Weighted clusters for the spin-1/2 Heisenberg model on a six-coordinated hexagonal net, J = (−1, 0.4)

Spins 1/2 sit on an infinite six-coordinated hexagonal net. Its 3D cell has three sites (A1 to A3), and A2(2,1,0) is A2 shifted by (2,1,0) cells. Each cell's nine bonds form two symmetry classes:
class 1, J₁ = −1: A1–A2, A1–A2(2,1,0), A1–A3(0,0,1), A1–A3(1,−1,1), A2–A3, A2–A3(−1,−2,0) (making separate nets)
class 2, J₂ = 0.4: A1–A1(1,1,0), A2–A2(0,1,0), A3–A3(1,0,0) (making chains)
H = Σ J Sᵢ·Sⱼ counts each bond once, with ħ = 1. Bound the ground-state energy per site, e.

Bounds are rounded outwards (lower ones down, upper ones up), and a tiny safety margin can shift even round values. Unless stated otherwise, gaps and percentages come from the printed numbers.

Let c₁, c₂ be the means of ⟨S·S⟩ over each class. Then e = −2c₁ + 0.4 c₂. Adding angular momenta shows −c₁ ≥ −1/4 on a bond and 2c₂ ≥ −1 on a two-arm star (A1, A1(1,1,0), A1(−1,−1,0)). Multiplying by 2 and 0.2 and summing gives e ≥ −0.7000.

Any state bounds e from above. These repeat a unit along the given cell vectors, perhaps with commuting or disjoint gates on top, so that interval arithmetic can evaluate them on the infinite lattice.
optimized unit | repeated by | e ≤
nine unentangled spins | (2,1,0) (1,2,0) (0,0,1) | −0.55 + 10⁻⁶
nine spins with 27 commuting gates exp(−iθSᶻSᶻ), one a bond, in local axes | (2,1,0) (1,2,0) (0,0,1) | −0.5553
one 9-site cluster | (2,1,0) (1,2,0) (0,0,1) | −0.5536
one 9-site cluster joined by one 4-site, one 3-site and one 2-site gate | (2,1,0) (1,2,0) (0,0,1) | −0.5554

For Anderson's cluster bound, spread one cell's total couplings, −6 for c₁ and 1.2 for c₂, over the matching terms in a cluster, to make an operator W. Averaged over its symmetry copies, ⟨W⟩ = 3e in the ground state, so e ≥ λ/3 for its lowest eigenvalue λ. The weights can be tuned, and other terms added with weights that cancel over equivalent places, since neither changes that average. These are six of 47 clusters tried with tuned weights, each the best trade-off of bound and simplicity in its size range, except V, picked as a weaker contrast:
I, A1 with two of its six neighbours and two further sites: A1, A1(1,1,0), A1(−1,−1,0), A2(1,0,0), A2(1,1,0)
II, a hexagon with two of its 24 neighbours: A1, A2, A2(0,−1,0), A3(0,−1,0), A2(1,1,0), A1(1,1,0), A2(1,0,0), A1(−1,−1,0)
III, a hexagon with five of its 24 neighbours: A1, A2, A2(0,−1,0), A3(0,−1,0), A2(1,1,0), A1(1,1,0), A2(1,0,0), A1(−1,−1,0), A2(0,1,0), A3(−1,−1,0), A1(−2,−2,0)
IV, a class-2 bond with eight of its ten neighbours and three further sites: A1, A1(1,1,0), A3(0,0,1), A3(2,0,1), A3(1,0,1), A2(1,1,0), A2(2,1,0), A1(−1,−1,0), A1(2,2,0), A2, A2(3,2,0), A2(1,0,0), A2(2,2,0)
V, a pentagon with eight of its 20 neighbours: A1, A2, A2(0,−1,0), A1(−2,−2,0), A1(−1,−1,0), A2(1,0,0), A2(−1,−1,0), A1(0,−1,0), A1(−2,−1,0), A3(0,−1,0), A3(−1,−2,0), A3(−1,−1,1), A3(0,−2,1)
VI, a hexagon with eight of its 24 neighbours: A1, A2, A2(0,−1,0), A3(0,−1,0), A2(1,1,0), A1(1,1,0), A2(1,0,0), A1(−1,−1,0), A2(2,1,0), A3(1,−1,0), A2(0,1,0), A3(−1,−1,0), A1(−2,−2,0), A1(−1,0,0)

The table has certified lower bounds on e, with the number of free weights in brackets. The gap is from a row's best bound to the best trial state's energy, relative to that energy's magnitude, 0.5554.
cluster | sites | bonds by class | equal weights | tuned weights | added pair terms | added four-site terms | gap | seconds
I | 5 | 2+3 | −0.6175 | −0.6137 (1) | none free | none free | 10% | <0.1
II | 8 | 5+4 | −0.6141 | −0.6054 (7) | −0.5934 (16) | −0.5879 (70) | 5.9% | 0.4
III | 11 | 7+7 | −0.5960 | −0.5856 (12) | −0.5814 (33) | not run | 4.7% | 2
IV | 13 | 8+7 | −0.6120 | −0.5854 (6) | −0.5804 (18) | not run | 4.5% | 2
V | 13 | 10+3 | −0.6095 | −0.5928 (5) | −0.5799 (23) | not run | 4.4% | 4
VI | 14 | 10+8 | −0.5970 | −0.5840 (16) | −0.5757 (63) | not run | 3.7% | 34
On VI, tuned weights close 31% of the gap from −0.5970 and added pair terms 20%.

Number the sites of III from 1 to 11. Each row's terms share its weight evenly.
for | terms | equal weight | mean in a ground state of that W | tuned weight
c₁ | 1–2 | −6/7 | 0.245 | −1.22
c₁ | 3–4 | −6/7 | 0.245 | −0.85
c₁ | 3–11 | −6/7 | 0.242 | −1
c₁ | 4–5 | −6/7 | 0.243 | −0.38
c₁ | 5–6 | −6/7 | 0.236 | −0.85
c₁ | 7–8 | −6/7 | 0.241 | −0.75
c₁ | 9–10 | −6/7 | 0.236 | −0.95
c₂ | 1–6 | 6/35 | −0.357 | 0.16
c₂ | 1–8 | 6/35 | 0.049 | 0.23
c₂ | 2–3 | 6/35 | −0.178 | 0.26
c₂ | 2–9 | 6/35 | −0.319 | 0.16
c₂ | 4–10 | 6/35 | −0.330 | 0.14
c₂ | 5–7 | 6/35 | −0.397 | 0.1
c₂ | 8–11 | 6/35 | −0.460 | 0.15
Equal weights let c₂ be −0.460 on 8–11 but 0.049 on the equivalent 1–8. Tuning gives these two terms the weights 0.15 and 0.23, and both means become −0.249 in a mixture of the tuned W's lowest states. For total Sᶻ = 1/2, 3/2, 5/2, 7/2, 9/2, W's lowest levels are −1.7569, −1.7569, −1.7302, −1.6788, −1.4637, and no other sector goes below the least of them. With these rounded weights, interval Cholesky factorization proves W ≥ −1.7570, so e ≥ −0.5857. The table's −0.5856 comes from a separate certificate, with the weights tuned to seven decimals.

That optimum still tells apart operators that the lattice makes equivalent. Added terms equalize the sets (a), (b) and (c) in turn, each the best of up to four tried, using twelve of the 21 further free weights.
set | added terms | mean just before its turn | weight
(a) | S·S on 1–5 | −0.155 | 0.056
(a) | S·S on 1–7 | −0.157 | −0.186
(a) | S·S on 2–4 | −0.155 | −0.058
(a) | S·S on 2–8 | −0.167 | 0.128
(a) | S·S on 2–10 | −0.154 | 0.099
(a) | S·S on 3–8 | −0.153 | 0.19
(a) | S·S on 4–7 | −0.233 | −0.229
(b) | S·S on 1–3 | −0.170 | −0.022
(b) | S·S on 2–11 | −0.152 | 0.069
(b) | S·S on 3–10 | −0.168 | −0.076
(b) | S·S on 4–9 | −0.142 | 0.08
(b) | S·S on 5–8 | −0.159 | −0.06
(b) | S·S on 6–7 | −0.155 | 0.009
(c) | S·S on 2–6 | −0.227 | 0.091
(c) | S·S on 7–11 | −0.262 | −0.091
The 14 earlier weights are now −0.591, −1.727, −0.249, −0.932, −0.629, −1.907, 0.035, 0.047, 0.281, 0.279, 0.105, 0.142, 0.184, 0.162. With this rounding, W ≥ −1.7462, so e ≥ −0.5821, a gain of 0.0036. With unrounded weights, the three steps bring 66%, 20% and 14% of the gain. The table's −0.5814 comes from a separate certificate, with all 33 free weights tuned to seven decimals.

The best lower bound is the table's entry for VI with added pair terms, whose certificate isn't printed. So −0.5757 ≤ e ≤ −0.5554, which is 0.0054 to 0.0257 below the unentangled state's −0.55.
uncertified mean | optimum of cluster VI | best trial state | difference × coefficient in e
c₁ | 0.2467 | 0.2474 | −0.0014
c₂ | −0.2055 | −0.1516 | 0.0216
The last column adds up to 0.0202, which differs from cluster VI's gap of 0.0203 owing to rounding.

Retuning cluster IV, without added terms, at other values of J₂ gives these bounds, beside its uncertified means:
J₂ | e ≥ | c₁ | c₂
−0.2 | −0.5501 | 0.25 | 0.25
0 | −0.5001 | 0.25 | −0.02
0.2 | −0.5392 | 0.25 | −0.21
0.6 | −0.6387 | 0.23 | −0.28
0.8 | −0.6986 | 0.22 | −0.32
1.2 | −0.8360 | 0.20 | −0.37
Used as a trial state at another J₂, the original ground state has energy e + (c₂)(J₂ − 0.4), which can't be below that row's bound. Since e ≤ −0.5554, J₂ = 1.2 gives c₂ ≥ (−0.8360 + 0.5554)/0.8 ≥ −0.351 and J₂ = 0 gives c₂ ≤ (−0.5001 + 0.5554)/(−0.4) ≤ −0.138.